Two-mode Dicke model of 2 + 10 qubits

Qubits with Pauli matrices X, Y, Z form groups of N = 2 and 10, and Σₛ sums over group s. They couple to two untruncated modes through q = a + a†, q′ = b + b† and yₛ = ΣₛXᵢ/√Nₛ. In units of a's quantum,
H = a†a + 2.25b†b + Σ₁Zᵢ + 2Σ₂Zᵢ + 0.6qy₁ + 0.3qy₂ + 0.6q′y₂.
Enclose the ground energy E over all spin sectors, and ⟨q²⟩.

Bounds and percentage ranges are rounded outwards (lower ends down, upper ends up), and product states' energies are rounded up. Gaps and percentage errors come from the printed numbers.

With |A|² = A†A, a†a = |a − a†|²/4 + q²/4 − 1/2, so the commuting coordinates x = (q, q′, y₁, y₂) have the potential xᵀKx/4, with K = [1, 0, 1.2, 0.6; 0, 2.25, 0, 1.2; 1.2, 0, 0, 0; 0.6, 1.2, 0, 0]. The qubits' splittings are Δ = 2, 4. If each group were an oscillator (Holstein–Primakoff), the squared frequencies would be the eigenvalues of diag(1, 2.25, 2, 4)(K + diag(0, 0, 2, 4)), so z⁴ − 26.0625z³ + 173.0325z² − 350.74z + 47.0448 = 0 and z ≈ 0.144, 3.98, 4.77, 17.2. The unrounded roots estimate E as (Σ√z − 9.25)/2 − 22 ≈ −22.27349. A product state with ⟨X⟩ = 0, 0, and each mode in its best Gaussian state, gives E ≤ −22.000. Ritz's method on 16368 permutation-symmetric states about it gives E ≤ −22.238, a gain of C ≈ 0.238.

From below, subtract |A|²/4 for one operator A on each mode and each qubit, as if the ground state were a Gaussian in x.
For a: A = (a − a†) + 0.761q − 0.037q′ + 0.473y₁ + 0.133y₂. Its commutator leaves (0.761 − 1)/2 = −0.1195.
For b: A = 1.5(b − b†) − 0.055q + 1.446q′ + 0.01y₁ + 0.296y₂. Its commutator leaves (2.169 − 2.25)/2 = −0.0405.
For a qubit of group 1: A = −icY + 1.514(X − y₁/√2) + (0.588q + 0.008q′ + 1.437y₁ − 0.014y₂)/√2. Its own X has the weight 1.514 + (1.437 − 1.514)/2 = 1.4755, so c = 2/1.4755 ≈ 1.3555 makes the commutator supply Z. In the sum over the group, Σ(X − y/√N)² = N − y² and its cross terms cancel, so the group costs 2(c² + 1.514²)/4 ≤ 2.065.
For a qubit of group 2: A = −icY + 2.008(X − y₂/√10) + (0.264q + 0.392q′ − 0.022y₁ + 1.98y₂)/√10. Its own X has the weight 2.008 + (1.98 − 2.008)/10 = 2.0052, so c = 4/2.0052 ≈ 1.9948, and the cost is 10(c² + 2.008²)/4 ≤ 20.029.
Let W's rows be the linear forms in x that end each A. What is left of K is
K + diag(0, 0, 1.514², 2.008²) − WᵀW = [0.002414, −0.000505, 0.001449, 0.000579; −0.000505, 0.003987, 0.000169, 0.000857; 0.001449, 0.000169, 0.002914, −0.002191; 0.000579, 0.000857, −0.002191, 0.006163].
That is positive semidefinite, with the nonzero pivots 0.0024, 0.0039, 0.0020, 0.0022, so E ≥ −0.1195 − 0.0405 − 2.065 − 20.029 = −22.254.

With more digits, and with parts of W left out:
restriction | lower bound | gap/C | time
no x in the modes' A (adiabatic) | −23.626 | 5.8 | 10 ms
W diagonal | −24.078 | 7.7 | 10 ms
no q or q′ in the qubits' A | −22.692 | 1.9 | 20 ms
no y in the modes' A | −22.353 | 0.48 | 20 ms
no restriction | −22.250 | 0.050 | 10 ms
The oscillator estimate is too low by 9.8% to 15% of C.

Re-optimized squares give H + 0.05q² ≥ −22.169 and H − 0.05q² ≥ −22.363. Subtracting E ≤ −22.238 and dividing shows 1.38 ≤ ⟨q²⟩ ≤ 2.5 in the ground state, where a's vacuum has 1.

With one thing changed, and C taken afresh in each row:
change | product state's ⟨X⟩ | its energy | oscillator estimate | E | gap/C
mode–qubit couplings × 0.25 | 0, 0 | −22.000000 | −22.012381 | [−22.012361, −22.012344] | 0.0014
× 0.5 | 0, 0 | −22.00000 | −22.05162 | [−22.05120, −22.05093] | 0.0053
× 0.75 | 0, 0 | −22.0000 | −22.1264 | [−22.1233, −22.1214] | 0.016
× 1.5 | 0.899, 0.328 | −22.752 | unstable | [−23.196, −22.992] | 0.85
× 2 | 0.982, 0.719 | −26.771 | unstable | [−27.190, −26.907] | 2.1
each N × 4 | 0, 0 | −88.0000 | −88.2735 | [−88.2655, −88.2597] | 0.022
each N × 20 | 0, 0 | −440.0000 | −440.2735 | [−440.2718, −440.2699] | 0.0070